Limits on short-range order in an alloy on the fcc lattice

The infinite fcc lattice consists of the integer points (x, y, z) with x + y + z even, with metric R² = x² + y² + z². A fraction θ of the sites hold solute atoms (n = 1), and the rest host atoms (n = 0). Each symmetry class of pairs has a mean P = ⟨nᵢnⱼ⟩ and a Warren–Cowley parameter α = (P − θ²)/(θ − θ²).

class | R² | example | pairs per site
1 | 2 | (0,0,0) to (1,1,0) | 6
2 | 4 | (0,0,0) to (2,0,0) | 3
3 | 6 | (0,0,0) to (2,1,1) | 12
4 | 8 | (0,0,0) to (2,2,0) | 6

Bound α₄ from both sides, over all arrangements with (θ, α₁, α₂, α₃) = (1/3, −0.25, 0.75, −0.25), (2/5, 0.6, 0.35, 0.2), (2/5, 0.35, 0.4, 0.25), (1/4, 0.25, −0.05, −0.15) or (1/3, −0.25, 0.1, 0.2).

An inequality that holds in every state of a small cluster can be averaged over all the cluster's symmetry images. That makes it a linear constraint on the moments (θ, P₁, P₂, P₃, P₄) in any configuration, periodic or not. Below, a, b, c, … are the values on a cluster's sites, in order, and brackets give the classes of their pairs. Coexisting domains of periodic structures attain any weighted mean of their moments.

For (1/3, −0.25, 0.75, −0.25), P = (1 + 2α)/9.
On the regular tetrahedron a (0,0,0), b (1,1,0), c (1,0,1), d (0,1,1) [all pairs in class 1], the integer N = a+b+c+d has ⟨N⟩ = 4θ and ⟨N²⟩ = 4θ + 12P₁, so (N−1)(N−2) ≥ 0 gives L₁ = 1 − 4θ + 6P₁ ≥ 0.
P₁ = (4θ + L₁ − 1)/6 ≥ 1/18, so α₁ ≥ −1/4. Let I be solute atoms only where 2x + z ≡ 0 mod 4 (4-site cell, D0₂₂ order), with moments (1/4, 0, 1/6, 1/12, 1/12). Let II be solute atoms only where y ≡ 0 mod 2 (2-site cell, L1₀ order), with moments (1/2, 1/6, 1/2, 1/6, 1/2). The mixture (2/3) I + (1/3) II attains it.
On (0,0,0), (1,1,0) [in class 1], L₂ = ⟨a(1−b)⟩ = θ − P₁ ≥ 0.
P₁ = θ − L₂ ≤ 1/3, so α₁ ≤ 1. Let III be the pure host, with moments (0, 0, 0, 0, 0). Let IV be the pure solute, with moments (1, 1, 1, 1, 1). The mixture (2/3) III + (1/3) IV attains it.

Now fix α₁ = −0.25, so that P₁ = 1/18.
On the 5-site cluster a (1,−1,0), b (0,0,0), c (2,0,0), d (1,1,0), e (1,0,1) [ab, ac, ae, bd, be, cd, ce, de in class 1; ad, bc in 2], N = a+b+c+d+e has ⟨N⟩ = 5θ and ⟨N²⟩ = 5θ + 16P₁ + 4P₂, so (N−1)(N−2) ≥ 0 gives L₃ = 1 − 5θ + 8P₁ + 2P₂ ≥ 0.
P₂ = (5θ + L₃ − 1 − 8P₁)/2 ≥ 1/9, so α₂ ≥ 0. Let V be solute atoms only where x − z ≡ 0 mod 3 (3-site cell, space group Immm), with moments (1/3, 1/18, 1/9, 1/6, 1/18). Pure V attains it.
On (0,0,0), (2,0,0) [in class 2], L₄ = ⟨b(1−a)⟩ = θ − P₂ ≥ 0.
P₂ = θ − L₄ ≤ 1/3, so α₂ ≤ 1. Let VI be solute atoms only at (0,0,0), with periods (2,0,0), (0,2,0), (0,0,2) (4-site cell, L1₂ order), with moments (1/4, 0, 1/4, 0, 1/4). The mixture (2/3) VI + (1/3) II attains it.

Now fix α₂ = 0.75, so that P₁ = 1/18 and P₂ = 5/18.
On the tetrahedron a (0,−1,−1), b (2,0,0), c (1,1,0), d (1,0,1) [bc, bd, cd in 1; ab, ac, ad in 3], N = a+b+c+d has ⟨N⟩ = 4θ and ⟨N²⟩ = 4θ + 6P₁ + 6P₃, so (N−1)(N−2) ≥ 0 gives L₅ = 1 − 4θ + 3P₁ + 3P₃ ≥ 0.
P₃ = (4θ + L₅ − 1 − 3P₁)/3 ≥ 1/18, so α₃ ≥ −1/4. Let VII be solute atoms only at (0,0,0), (0,1,1), (0,1,3), with periods (2,2,0), (2,0,2), (0,2,2) (8-site cell, space group I4/mmm), with moments (3/8, 1/12, 1/4, 1/12, 3/8). The mixture (4/9) VI + (4/9) VII + (1/9) II attains it.
On (0,0,0), (2,0,0), (0,1,1) [ac in 1; ab in 2; bc in 3], (a−b+c)(a−b+c−1) ≥ 0 gives L₆ = θ + P₁ − P₂ − P₃ ≥ 0.
P₃ = θ + P₁ − P₂ − L₆ ≤ 1/9, so α₃ ≤ 0. Let VIII be solute atoms only where 2x + z ≡ 0, 1 mod 4 (4-site cell, chalcopyrite-like order), with moments (1/2, 1/6, 1/3, 1/3, 1/6). The mixture (2/3) VI + (1/3) VIII attains it.

Now fix α₃ = −0.25, so that P₁ = 1/18, P₂ = 5/18 and P₃ = 1/18.
On (0,0,0), (2,0,0), (0,2,0) [ab, ac in 2; bc in 4], (b+c−a)(b+c−a−1) ≥ 0 gives L₇ = θ − 2P₂ + P₄ ≥ 0.
P₄ = 2P₂ + L₇ − θ ≥ 2/9, so α₄ ≥ 1/2. Let IX be solute atoms only where 3x + z ≡ 0, 2 mod 6 (6-site cell, space group Cmmm), with moments (1/3, 1/18, 5/18, 1/18, 2/9). Pure IX attains it.
On (0,0,0), (2,2,0) [in class 4], L₈ = ⟨b(1−a)⟩ = θ − P₄ ≥ 0.
P₄ = θ − L₈ ≤ 1/3, so α₄ ≤ 1. The mixture (4/9) VI + (4/9) VII + (1/9) II attains it. These bounds on α₄ span 33% of a lone pair's range, −1/2 to 1. They rule out α₄ = 0.

For (2/5, 0.6, 0.35, 0.2), P = (4 + 6α)/25, so P₁ = 38/125, P₂ = 61/250 and P₃ = 26/125.
On (0,0,0), (1,1,0), (2,2,0) [ab, bc in 1; ac in 4], (a−b+c)(a−b+c−1) ≥ 0 gives L₉ = θ − 2P₁ + P₄ ≥ 0.
P₄ = 2P₁ + L₉ − θ ≥ 26/125, so α₄ ≥ 1/5. Let X be solute atoms only where z ≡ 0, 1 mod 4 (4-site cell, space group P4/nmm), with moments (1/2, 1/3, 1/3, 1/6, 1/6). Let XI be solute atoms only where x + y − z ≡ 0, 2 mod 8 (4-site cell, space group R-3m), with moments (1/2, 3/8, 1/4, 1/4, 1/4). The mixture (63/250) III + (27/125) X + (12/25) XI + (13/250) IV attains it.
On a (0,1,−1), b (0,0,0), c (1,1,0), d (2,2,0), e (1,0,1) [ab, ac, bc, be, cd, ce in 1; ad, ae, de in 3; bd in 4], N = a−b−c+d+e has ⟨N⟩ = θ and ⟨N²⟩ = 5θ − 8P₁ + 6P₃ − 2P₄, so N(N−1) ≥ 0 gives L₁₀ = 2θ − 4P₁ + 3P₃ − P₄ ≥ 0.
P₄ = 2θ − 4P₁ + 3P₃ − L₁₀ ≤ 26/125, so α₄ ≤ 1/5. The mixture (63/250) III + (27/125) X + (12/25) XI + (13/250) IV attains it. That forces α₄ = 1/5.

For (2/5, 0.35, 0.4, 0.25), P = (4 + 6α)/25, so P₁ = 61/250, P₂ = 32/125 and P₃ = 11/50.
On a (0,0,0), b (2,0,0), c (1,1,0), d (0,2,0), e (2,2,0), f (1,0,1), g (0,1,1), k (2,1,1), l (1,2,1), m (0,0,2), o (2,0,2), p (1,1,2), r (0,2,2), s (2,2,2), add these lines, whose means follow the arrows:
  12(c + f + g + k + l + p) + 3(a + b + d + e + m + o + r + s) → 96θ
  4(cf + cg + ck + cl + fg + fk + fp + gl + gp + kl + kp + lp) − 6(ac + af + ag + bc + bf + bk + cd + ce + dg + dl + ek + el + fm + fo + gm + gr + ko + ks + lr + ls + mp + op + pr + ps) → −96P₁
  4(cp + fl + gk) − 6(ab + ad + am + be + bo + de + dr + es + mo + mr + os + rs) → −60P₂
  −6(ak + al + ap + bg + bl + bp + cm + co + cr + cs + df + dk + dp + ef + eg + ep + fr + fs + go + gs + km + kr + lm + lo) → −144P₃
  18(ae + ao + ar + bd + bm + bs + dm + ds + eo + er + ms + or) → 216P₄
Over 2¹⁴ states the least sum is 0, so L₁₁ = 8θ − 8P₁ − 5P₂ − 12P₃ + 18P₄ ≥ 0.
P₄ = (8P₁ + 5P₂ + 12P₃ + L₁₁ − 8θ)/18 ≥ 167/1125, so α₄ ≥ −13/270. Let XII be solute atoms only where x + 2z ≡ 0, 1, 3, 4 mod 11 (11-site cell, space group C2/m), with moments (4/11, 5/33, 2/11, 1/6, 5/66). Let XIII be solute atoms only where 5y + 4z ≡ 0, 1, 4, 5, 9, 10, 15, 16 mod 20 (20-site cell, space group Cmme), with moments (2/5, 7/30, 7/30, 3/20, 1/10). Let XIV be solute atoms only where 2y − z ≡ 0, 1, 2, 3, 4, 5 mod 12 (12-site cell, space group C2/m), with moments (1/2, 13/36, 1/3, 5/18, 2/9). The mixture (32/215) III + (759/5375) XII + (68/1075) XIII + (142/1075) VIII + (2766/5375) XIV only reaches −71/2580.
On the centred hexagon a (0,1,−1), b (1,2,−1), c (0,0,0), d (1,1,0), e (2,2,0), f (1,0,1), g (2,1,1) [ab, ac, ad, bd, be, cd, cf, de, df, dg, eg, fg in 1; ae, af, bc, bg, cg, ef in 3; ag, bf, ce in 4], N = b+c+d+g−a−e−f has ⟨N⟩ = θ and ⟨N²⟩ = 7θ − 12P₁ + 12P₃ − 6P₄, so N(N−1) ≥ 0 gives L₁₂ = θ − 2P₁ + 2P₃ − P₄ ≥ 0.
P₄ = θ − 2P₁ + 2P₃ − L₁₂ ≤ 44/125, so α₄ ≤ 4/5. Let XV be solute atoms only where x + y − z ≡ 0 mod 4 (2-site cell, L1₁ order), with moments (1/2, 1/4, 0, 1/4, 1/2). The mixture (24/125) III + (36/125) VI + (6/25) XV + (18/125) X + (17/125) IV attains it. These bounds on α₄ span 51% of a lone pair's range, −2/3 to 1.

For (1/4, 0.25, −0.05, −0.15), P = (1 + 3α)/16, so P₁ = 7/64, P₂ = 17/320 and P₃ = 11/320.
On a (0,0,0), b (1,1,0), c (2,2,0), d (2,0,2), e (0,2,2) [ab, bc in 1; bd, be in 3; ac, ad, ae, cd, ce, de in 4], N = a−b+c+d+e has ⟨N⟩ = 3θ and ⟨N²⟩ = 5θ − 4P₁ − 4P₃ + 12P₄, so N(N−1) ≥ 0 gives L₁₃ = θ − 2P₁ − 2P₃ + 6P₄ ≥ 0.
P₄ = (2P₁ + 2P₃ + L₁₃ − θ)/6 ≥ 1/160, so α₄ ≥ −3/10. Let XVI be solute atoms only where x + 5y − z ≡ 0, 6 mod 20 (10-site cell, space group C2/m), with moments (1/5, 1/15, 0, 1/60, 1/30). Let XVII be solute atoms only at (0,0,0), (1,3,0), (1,0,1), (0,3,1), with periods (2,0,0), (0,4,0), (0,0,4) (16-site cell, space group P4₂/mcm), with moments (1/4, 5/48, 1/12, 1/48, 0). Let XVIII be solute atoms only at (0,0,0), (4,0,0), (1,1,0), (0,4,0), (0,−1,1), (−1,0,1), (0,0,4), with periods (2,2,−2), (1,1,4), (−1,4,1) (25-site cell, space group R-3m), with moments (7/25, 3/25, 1/25, 1/20, 1/50). Let XIX be solute atoms only at (0,0,0), (0,4,0), (0,1,1), (0,0,2), with periods (1,0,1), (3,2,−3), (−3,3,2) (14-site cell, space group C2/m), with moments (2/7, 13/84, 1/14, 5/84, 1/21). The mixture (33/2080) III + (171/832) XVI + (9/26) XVII + (175/832) XVIII + (231/1040) XIX only reaches −17/78.
P₄ = θ − 2P₁ + 2P₃ − L₁₂ ≤ 1/10, so α₄ ≤ 1/5. Let XX be solute atoms only at (0,0,0), (−1,1,0), (2,2,0), (−1,0,1), (2,0,2), (1,0,3), with periods (3,3,0), (3,0,3), (0,3,3) (27-site cell, space group Fm-3m), with moments (2/9, 2/27, 1/27, 0, 2/27). Let XXI be solute atoms only where x + y − z ≡ 0 mod 3 (3-site cell, space group P-3m1), with moments (1/3, 1/6, 0, 1/12, 1/6). The mixture (157/1600) III + (999/1600) XX + (33/200) XXI + (9/400) XV + (9/100) X attains it. These bounds on α₄ span 38% of a lone pair's range, −1/3 to 1.

For (1/3, −0.25, 0.1, 0.2), P = (1 + 2α)/9, so P₁ = 1/18, P₂ = 2/15 and P₃ = 7/45.
On a (0,0,0), b (1,1,0), c (2,2,0), d (1,0,1), e (0,1,1), f (2,1,1), g (1,2,1), k (2,0,2), l (1,1,2), m (0,2,2), add:
  −3(a + b + c + d + e + f + g + k + l + m) → −30θ
  ab + ad + ae + bc + bd + be + bf + bg + cf + cg + de + df + dk + dl + eg + el + em + fg + fk + fl + gl + gm + kl + lm → 24P₁
  bl + dg + ef → 3P₂
  af + ag + al + bk + bm + cd + ce + cl + dm + ek + fm + gk → 12P₃
  ac + ak + am + ck + cm + km → 6P₄
Over 2¹⁰ states the least sum is −6, so L₁₄ = 2 − 10θ + 8P₁ + P₂ + 4P₃ + 2P₄ ≥ 0.
P₄ = (10θ + L₁₄ − 2 − 8P₁ − P₂ − 4P₃)/2 ≥ 1/15, so α₄ ≥ −1/5. Let XXII be solute atoms only where 3x + z ≡ 0, 1 mod 6 (6-site cell, space group Cmcm), with moments (1/3, 1/18, 2/9, 1/9, 1/9). The mixture (4/5) V + (1/5) XXII attains it.
On a (1,0,−1), b (0,1,−1), c (2,1,−1), d (1,−1,0), e (0,0,0), f (2,0,0), g (0,2,0), k (2,2,0), l (0,−1,1), m (2,−1,1), o (0,1,1), p (2,1,1), r (1,2,1), s (0,0,2), t (2,0,2), u (1,1,2), add:
  2(a + d + e + f + o + p + r + u) → 16θ
  3(ae + af + de + df + or + ou + pr + pu) + 2(ad + ru) + ab + ac + be + cf + dl + dm + el + fm + go + gr + kp + kr + os + pt + su + tu − 2(eo + fp) → 40P₁
  2(ef + op) → 4P₂
  −(ag + ak + br + cr + ds + dt + lu + mu) − 3(ao + ap + do + dp + er + eu + fr + fu) − 4(ep + fo) → −40P₃
  −(bp + co + ek + et + fg + fs + lp + mo) − 4(ar + du) → −16P₄
  bs + ct + gl + km − 2(au + dr) → 0, in a further class 5, with R² = 10
Over 2¹⁶ states the least sum is 0, so L₁₅ = 4θ + 10P₁ + P₂ − 10P₃ − 4P₄ ≥ 0.
P₄ = (4θ + 10P₁ + P₂ − 10P₃ − L₁₅)/4 ≤ 7/60, so α₄ ≤ 1/40. Let XXIII be solute atoms only where 4x + 3y − 2z ≡ 0, 1, 4, 9 mod 12 (12-site cell, space group Fddd), with moments (1/3, 1/18, 1/9, 1/6, 1/12). Let XXIV be solute atoms only at (0,0,0), (1,3,0), (0,1,1), (0,2,2), (1,3,2), (0,1,3), with periods (2,0,2), (2,0,−2), (0,4,0) (16-site cell, space group P4₂/nnm), with moments (3/8, 1/12, 1/6, 1/6, 5/24). The mixture (2/15) I + (3/5) XXIII + (4/15) XXIV attains it. These bounds on α₄ span 15% of a lone pair's range, −1/2 to 1.

The searches whose results were kept took 5 s.